Two strictly correlated electrons in a row of two model atoms

On a continuous line, the density ρ is a sum of normalized peaks, with weights 0.9 for exp(−|x|) and 1.1 for exp(−2|x − 6|). Pairs at distance d repel with w = 1/d. V is the least mean repulsion of any plan, a joint distribution of the two positions with density ρ.

Bounds on the repulsion are rounded outwards (lower ones down, upper ones up). Gaps come from the printed numbers.

Let N(x) be the mean number to the left of x. For falling, convex w, Seidl's plan is optimal (Colombo, De Pascale and Di Marino): draw t uniformly from (0, 1), and put the electrons where N(x) = t and t + 1. It keeps the count in every interval as steady as whole numbers allow. Here the electrons' territories meet at x = 5.16.

To bound its energy, cut t into K equal slices. Since w is convex, a pair's mean repulsion in a slice is at least w at its mean distance (Jensen), and at most the chord of w there, drawn across all distances that the positions' ranges allow (w at the least, if they are unbounded). For K = 5, with the chords from unrounded positions:
t | ranges of the positions | mean positions | repulsion ≥ | ≤
0 to 0.2 | −∞ to −0.81, 5.16 to 5.70 | −1.81, 5.48 | 0.137 | 0.168
0.2 to 0.4 | −0.81 to −0.12, 5.70 to 5.95 | −0.42, 5.84 | 0.159 | 0.161
0.4 to 0.6 | −0.12 to 0.41, 5.95 to 6.16 | 0.13, 6.05 | 0.168 | 0.170
0.6 to 0.8 | 0.41 to 1.50, 6.16 to 6.51 | 0.86, 6.31 | 0.183 | 0.187
0.8 to 1 | 1.50 to 5.16, 6.51 to ∞ | 3.563, 7.009 | 0.290 | 0.743

Averaging over the slices, with the last upper bound standing for V in gap/V:
K | V ≥ | V ≤ | gap/V | time
1 | 0.176 | no bound | – | 0.01 s
2 | 0.181 | 0.663 | 250% | <0.01 s
5 | 0.1874 | 0.2858 | 51% | 0.01 s
20 | 0.1921 | 0.2013 | 4.8% | 0.05 s
100 | 0.19281 | 0.19364 | 0.43% | 0.2 s
500 | 0.192885 | 0.192980 | 0.049% | 0.8 s

The dual certificate is the Kantorovich potential u, whose slope at x is the leftward force from the other electron when one is at x. With u(−∞) = 0, uncertified and from unrounded positions:
x | ρ | N(x) | the other | u′ | u
−3 | 0.022 | 0.022 | 5.3 | 0.015 | 0.122
−2 | 0.061 | 0.061 | 5.4 | 0.018 | 0.139
−1 | 0.17 | 0.166 | 5.6 | 0.023 | 0.159
0 | 0.45 | 0.450 | 6.0 | 0.028 | 0.184
1 | 0.17 | 0.734 | 6.4 | 0.035 | 0.215
2 | 0.061 | 0.839 | 6.6 | 0.047 | 0.255
3 | 0.025 | 0.879 | 6.8 | 0.071 | 0.313
4 | 0.028 | 0.902 | 6.9 | 0.122 | 0.406
5 | 0.15 | 0.971 | 7.5 | 0.162 | 0.563
6 | 1.1 | 1.449 | 0.0 | −0.028 | 0.566
7 | 0.15 | 1.925 | 4.5 | −0.166 | 0.507
8 | 0.020 | 1.990 | 5.1 | −0.120 | 0.351

Moving the peaks, with their shapes fixed (K = 200):
centres | V ≥ | V ≤
0, 3 | 0.34865 | 0.34906
0, 4.5 | 0.24727 | 0.24762
0, 9 | 0.13918 | 0.13952
0, 12 | 0.11322 | 0.11360